A characteristic polynomial for the Bose–Hubbard model on a square

The bonds ⟨ij⟩ are 1–2, 1–4, 2–3, 3–4. N bosons have H = −Σ t(bᵢ†bⱼ + bⱼ†bᵢ) + Σ U nᵢ(nᵢ − 1)/2. Enclose the lowest eigenvalue E₀ for
  (a) N = 2; t = 1; U = 2
  (b) N = 2; t = 3; U = 2
  (c) N = 2; t = 1; U = 3

Bounds are rounded outwards (lower ones down, upper ones up). Percentages come from the rounded numbers as printed.

(a) Use the symmetric wavefunction ψ of the N positions, labelled by the sites' occupations. A hop from a site with n bosons then carries a factor n. No off-diagonal element is positive, so by Perron–Frobenius some ground state is nonnegative and has every symmetry. Up to the site permutations (1 2 3 4) and (1 3), the amplitudes (with their weights) are ψ₁ on 2000 (4), ψ₂ on 1100 (8), ψ₃ on 1010 (4). The weight w counts the configurations that share an amplitude, times N!/Π nᵢ!. H is symmetric for the squared norm Σ wψ², and ⟨H⟩ = Σ wψ(Hψ)/Σ wψ². On the amplitudes, H acts as
  (Hψ)₁ = 2ψ₁ − 4ψ₂
  (Hψ)₂ = −2ψ₁ − 2ψ₃
  (Hψ)₃ = −4ψ₂
The sums of the principal minors, size by size, are 2; −8 − 8 = −16; −16. So q(x) = det(x − H) = x³ − 2x² − 16x + 16.

Expand about a whole number just below the spectrum: q(−4 + u) = u³ − 14u² + 48u − 16. The roots u are real because H is Hermitian, and positive because the signs alternate. With cₖ the coefficient of uᵏ, Σ 1/u = −c₁/c₀ and Σ 1/u² = (c₁² − 2c₀c₂)/c₀², and each sum exceeds the term of the lowest root. Σ 1/u = 3 gives E₀ ≥ −3.6667 (Newton's step), and Σ 1/u² = (48² − 2·16·14)/16² gives E₀ ≥ −4 + 16/√1856 ≥ −3.6287. The quotient of the sums is a weighted mean of the roots, so E₀ ≤ −4 + 48·16/1856 ≤ −3.5862. The trial state ψ = (5, 7, 8) has Hψ = (−18, −26, −28) and ⟨H⟩ = (−360 − 1456 − 896)/(100 + 392 + 256) = −678/187 ≤ −3.6256.

Hence −3.6287 ≤ E₀ ≤ −3.6256, a gap of 0.086% of the trial energy's depth below the best unsymmetrized configuration (at 0). Numerically (uncertified) E₀ ≈ −3.62721, so the upper bound has 52% of the slack.

(b) Now
  (Hψ)₁ = 2ψ₁ − 12ψ₂
  (Hψ)₂ = −6ψ₁ − 6ψ₃
  (Hψ)₃ = −12ψ₂
The minors add to 2; −72 − 72 = −144; −144. So q(x) = x³ − 2x² − 144x + 144.

Now q(−12 + u) = u³ − 38u² + 336u − 144. Σ 1/u = 7/3 gives E₀ ≥ −11.5715, and Σ 1/u² = (336² − 2·144·38)/144² gives E₀ ≥ −12 + 144/√101952 ≥ −11.5491. Their quotient gives E₀ ≤ −12 + 336·144/101952 ≤ −11.5254. The trial state ψ = (5, 6, 6) has Hψ = (−62, −66, −72) and ⟨H⟩ = (−1240 − 3168 − 1728)/(100 + 288 + 144) = −1534/133 ≤ −11.5338.

Hence −11.5491 ≤ E₀ ≤ −11.5338, a gap of 0.13% of the trial energy's depth below the best unsymmetrized configuration (at 0). Numerically E₀ ≈ −11.5487, so the upper bound has 97% of the slack.

(c) Now
  (Hψ)₁ = 3ψ₁ − 4ψ₂
  (Hψ)₂ = −2ψ₁ − 2ψ₃
  (Hψ)₃ = −4ψ₂
The minors add to 3; −8 − 8 = −16; −24. So q(x) = x³ − 3x² − 16x + 24.

Now q(−4 + u) = u³ − 15u² + 56u − 24. Σ 1/u = 7/3 gives E₀ ≥ −3.5715, and Σ 1/u² = (56² − 2·24·15)/24² gives E₀ ≥ −4 + 24/√2416 ≥ −3.5118. Their quotient gives E₀ ≤ −4 + 56·24/2416 ≤ −3.4437. The trial state ψ = (3, 5, 6) has Hψ = (−11, −18, −20) and ⟨H⟩ = (−132 − 720 − 480)/(36 + 200 + 144) = −333/95 ≤ −3.5052.

Hence −3.5118 ≤ E₀ ≤ −3.5052, a gap of 0.19% of the trial energy's depth below the best unsymmetrized configuration (at 0). Numerically E₀ ≈ −3.50896, so the upper bound has 57% of the slack.